Effective mass along ∇z from the ground state's density, in a base-centred orthorhombic lattice with space group C222₁

In the infinite continuum, H = −∇² + (∇²√ρ)/√ρ has ground state √ρ, where

ρ = 1 + 0.5 C₁ − 0.35 C₂ + 0.35 C₃
C₁ = cos x cos y
C₂ = cos x sin y sin z
C₃ = sin x cos y cos z

The coordinates are the phases of the reciprocal basis vectors, in which ∇² = ∂x² + 1.5∂y² + 2∂z². For small k along ∇z the lowest band is φ|k|². Bound φ = m/m*, which is also a mean-field condensate's superfluid fraction at this density.

Bounds are rounded outwards (lower ones down, upper ones up). Percentages come from the printed numbers.

For periodic u, the state √ρ exp(iκ(z + u)) has energy κ²J, where J = ⟨ρ|∇(z + u)|²⟩ is a mean over the cell. The best u is exact to order κ², so φ = min J/2. Subdividing the cell proves 0.38 ≤ ρ ≤ 1.62, so φ ≥ 0.38. By Cauchy–Schwarz, any conserved current also gives a lower bound. A uniform one gives φ ≥ 1/⟨1/ρ⟩ ≥ 0.89, and straight streamlines (Leggett) the mean of each line's harmonic mean, φ ≥ 0.96. At fixed z, ρ averages to 1, so no u(z) improves on φ ≤ 1.

Any u has a residual r = ∇·ρ∇(z + u), and correcting it would lower J by exactly ⟨r (−∇·ρ∇)⁻¹ r⟩. Replacing ρ there by its extremes puts the minimum between J − R/0.38 and J − R/1.62, where R = ⟨r (−∇²)⁻¹ r⟩. These twelve waves are needed, with −∇²f = tf:

wave | t | mean square
f₁ = sin x cos y sin z | 4.5 | 1/8
f₂ = cos x sin y cos z | 4.5 | 1/8
f₃ = sin 2x sin z | 6 | 1/4
f₄ = sin 2y cos z | 8 | 1/4
f₅ = sin 2z | 8 | 1/2
f₆ = sin 2x sin 2y | 10 | 1/4
f₇ = sin 2x cos 2y sin z | 12 | 1/8
f₈ = cos 2x sin 2y cos z | 12 | 1/8
f₉ = cos 2x sin 2z | 12 | 1/4
f₁₀ = cos 2y sin 2z | 14 | 1/4
f₁₁ = sin 2x sin 2y cos 2z | 18 | 1/8
f₁₂ = cos 2x cos 2y sin 2z | 18 | 1/8

∇z·∇C₁ = 0, ∇z·∇C₂ = 2 f₂ and ∇z·∇C₃ = −2 f₁. So u = 0 has r = −0.7 f₁ − 0.7 f₂ and R = 0.7²×(1/8)/4.5 + 0.7²×(1/8)/4.5 ≈ 0.02722, giving 0.964 ≤ φ ≤ 0.992. Next vary u in f₁ and f₂.

−∇·(C₁∇f₁) = f₃ + (7/4) f₇
−∇·(C₂∇f₁) = (5/8) f₆ − (9/8) f₁₁
−∇·(C₃∇f₁) = (1/2) f₅ − (3/4) f₉ + (7/8) f₁₀ − (9/8) f₁₂
−∇·(C₁∇f₂) = (5/4) f₄ + (7/4) f₈
−∇·(C₂∇f₂) = (1/2) f₅ + (3/4) f₉ − (7/8) f₁₀ − (9/8) f₁₂
−∇·(C₃∇f₂) = (5/8) f₆ + (9/8) f₁₁

With coefficients c₁ and c₂, J = 2 + 0.175 c₁ + 0.175 c₂ + 0.5625 c₁² + 0.5625 c₂². Near its minimum, u = −0.16 f₁ − 0.16 f₂ has J ≈ 1.97280 and
r = 0.02 f₁ + 0.02 f₂ + 0.08 f₃ + 0.1 f₄ + 0.14 f₇ + 0.14 f₈ − 0.084 f₉ + 0.098 f₁₀ + 0.126 f₁₁.
Then R ≈ 0.00144 (its largest parts being 22% from f₄, 19% from f₃ and 14% from f₈), so 0.9845 ≤ φ ≤ 0.9860. The best u has the symmetry of ∇z·∇ρ, and all such waves up to a cutoff give:

symmetrized waves in u | J/2 ≤ | φ ≥ | φ ≤ | width/(1 − φ) | time
3 with t ≤ 4.5 | 0.9864 | 0.9846 | 0.9860 | 9.7% | 9 ms
7 with t ≤ 10 | 0.98611 | 0.98499 | 0.98585 | 6.0% | 0.9 ms
16 with t ≤ 14 | 0.98574 | 0.98547 | 0.98568 | 1.5% | 1 ms
37 with t ≤ 24.5 | 0.985629 | 0.985600 | 0.985622 | 0.15% | 5 ms
83 with t ≤ 42 | 0.9856164 | 0.9856141 | 0.9856159 | 0.013% | 3 ms
187 with t ≤ 72 | 0.98561533 | 0.98561524 | 0.98561532 | 0.00056% | 9 ms

So 1.01459461 ≤ m*/m ≤ 1.01459471. Second order in ρ − 1 gives 1 − 0.02722/2, which is provably too high, by about 5.4% of 1 − φ. Along ∇x, φ lies in [0.9665, 0.9666], so that direction is heavier. Along ∇y, φ lies in [0.9494, 0.9495], so that direction is heavier.

Changing the modulation gives:

ρ | second order | certified φ
1 + 0.25 C₁ − 0.175 C₂ + 0.175 C₃ | 0.9966 | [0.9965, 0.9966]
1 − 0.35 C₂ + 0.35 C₃ | 0.9864 | [0.9861, 0.9862]
1 + 0.5 C₁ + 0.35 C₃ | 0.9932 | [0.9928, 0.9929]
1 + 0.5 C₁ − 0.35 C₂ | 0.9932 | [0.9928, 0.9929]